Lowest level of a quantum-well structure with 450 meV barriers

In this cross-section the outer rectangles reach to infinity. The inner columns are 4 and 8 nm wide, and the inner rows, from the top, 3 and 5 nm high.

  1    2   [3]   4
  5   [6]  [7]  [8]
 [9] [10] [11]  12
 13  [14]  15   16

Brackets mark the well material, with V = 0 and effective mass m = 0.025. Elsewhere V = 450 meV and m = 0.067. Bound the lowest level E of −∇·c∇ + V in the plane, where c = (38.1/m) meV·nm², and its binding energy below the continuum of the quantum wells. Where is the coarse lower bound's slack?

Bounds, including those on the binding energy, are rounded outwards (lower ones down, upper ones up). Gaps and binding energies come from the printed bounds.

In meV and nm, c = 1524 in the well and 568.7 outside. Motion along any one column or row costs at least that line's one-dimensional lowest level ε.

line | well widths | ε ≥
column 1, 5, 9, 13 | 5 nm | 136.2
column 2, 6, 10, 14 | unbounded | 0
column 3, 7, 11, 15 | unbounded | 0
column 4, 8, 12, 16 | 3 nm | 216.4
row 1, 2, 3, 4 | 8 nm | 80.3
row 5, 6, 7, 8 | unbounded | 0
row 9, 10, 11, 12 | unbounded | 0
row 13, 14, 15, 16 | 4 nm | 169.2

The outermost lines put the continuum's edge between 80.393 and 80.394. With ε as the potential along the other axis, and the smaller c throughout, the adiabatic bound is E ≥ 22.6 by columns and 34.2 by rows. Hard walls around an 8 nm strip give E ≤ 1524×π²/64 ≤ 235.1, too high to show binding.

Hersch's method gives each shared border its own number p, and adds p∫ψ² over that border to the energy on one side and −p∫ψ² on the other, which changes nothing in total. Each rectangle then separates into intervals with these Robin coefficients at their ends (c∂ψ/∂n + pψ = 0), and E is at least the lowest rectangle's level. The table gives each interval's two coefficients and its ground state, with rounded constants and coordinates measured within the rectangle, and adds up the exact levels, each rounded down.

rectangle | x ends: ground state | y ends: ground state | level ≥
1 | (open, −260): exp(0.457x) | (−380, open): exp(−0.668y) | 450 − 118.9 − 254.0 = 77.1
2 | (260, −430): cosh(0.757x + 0.70) | (−160, open): exp(−0.281y) | 450 − 326.0 − 45.1 = 78.9
3 | (430, 440): cos(0.226x − 0.90) | (−70, open): exp(−0.0459y) | 77.5 − 3.3 = 74.2
4 | (−440, open): exp(−0.774x) | (−120, open): exp(−0.211y) | 450 − 340.5 − 25.4 = 84.1
5 | (open, −340): exp(0.598x) | (−310, 380): sinh(0.541(3−y) + 1.1) | 450 − 203.3 − 166.3 = 80.4
6 | (340, −100): sin(0.143x + 0.57) | (−10, 160): cos(0.171y + 0.038) | 31.0 + 44.4 = 75.4
7 | (100, 270): cos(0.156x − 0.40) | (50, 70): cos(0.160y − 0.20) | 37.0 + 39.1 = 76.1
8 | (−270, open): exp(−0.177x) | (300, 120): cos(0.288y − 0.60) | −47.9 + 126.7 = 78.8
9 | (open, −230): exp(0.151x) | (340, 310): cos(0.268y − 0.69) | −34.8 + 109.7 = 74.9
10 | (230, −40): cos(0.152x − 0.78) | (250, 10): cos(0.165y − 0.78) | 35.4 + 41.3 = 76.7
11 | (40, 350): sin(0.147(8−x) + 0.57) | (410, −50): sin(0.165y + 0.55) | 33.0 + 41.4 = 74.4
12 | (−350, open): exp(−0.615x) | (390, −300): sinh(0.527y + 1.0) | 450 − 215.5 − 157.9 = 76.6
13 | (open, −310): exp(0.545x) | (open, −340): exp(0.598y) | 450 − 169.0 − 203.3 = 77.7
14 | (310, 210): cos(0.275x − 0.64) | (open, −250): exp(0.164y) | 115.4 − 41.1 = 74.3
15 | (−210, 240): sinh(0.369(8−x) + 1.4) | (open, −410): exp(0.721y) | 450 − 77.5 − 295.7 = 76.8
16 | (−240, open): exp(−0.422x) | (open, −390): exp(0.686y) | 450 − 101.3 − 267.5 = 81.2

Hence E ≥ 74.2, set by rectangle 3. Subdividing tightens this. Each row below uses the optimal p on its grid for the lower bound, and Rayleigh–Ritz with piecewise biquadratic functions for the upper one. Those end in exponential tails.

parts per inner side | per open side | numbers p | lower | upper | gap/binding | time
1 | 1 | 24 | 75.29 | 93.49 | 2459% | 6 ms
2 | 2 | 112 | 79.06 | 80.38 | 178% | 20 ms
4 | 4 | 480 | 79.47 | 79.70 | 31% | 60 ms
8 | 8 | 1984 | 79.602 | 79.657 | 7.4% | 0.3 s
16 | 17 | 8580 | 79.638 | 79.653 | 2.0% | 1.9 s

It binds by 0.740 to 0.756 meV (the table divides by the first), where the adiabatic bound allows 46.2 and the certificate 6.2.

With undivided rectangles, the best p makes all 16 levels equal, and their Lagrange multipliers act as probabilities. On the best trial state the 16 inequalities have a total slack of 79.653 − 75.29 ≈ 4.4. The shares, uncertified, are:

rectangle | multiplier | trial probability | slack
3 | 47.8% | 67.3% | 12.1%
7 | 12.6% | 8.6% | 5.0%
11 | 13.9% | 8.6% | 2.7%
10 | 6.8% | 3.6% | 1.6%
2 | 2.0% | 2.8% | 31.7%
4 | 1.9% | 2.6% | 14.9%
6 | 4.4% | 2.1% | 5.3%
9 | 3.6% | 1.4% | 1.5%
8 | 2.2% | 0.9% | 4.9%
14 | 2.6% | 0.9% | 2.4%
15 | 0.8% | 0.5% | 6.5%
12 | 0.5% | 0.3% | 4.8%
5 | 0.5% | 0.2% | 3.6%
13 | 0.4% | 0.2% | 2.6%
the other two together | <0.1% | <0.1% | 0.4%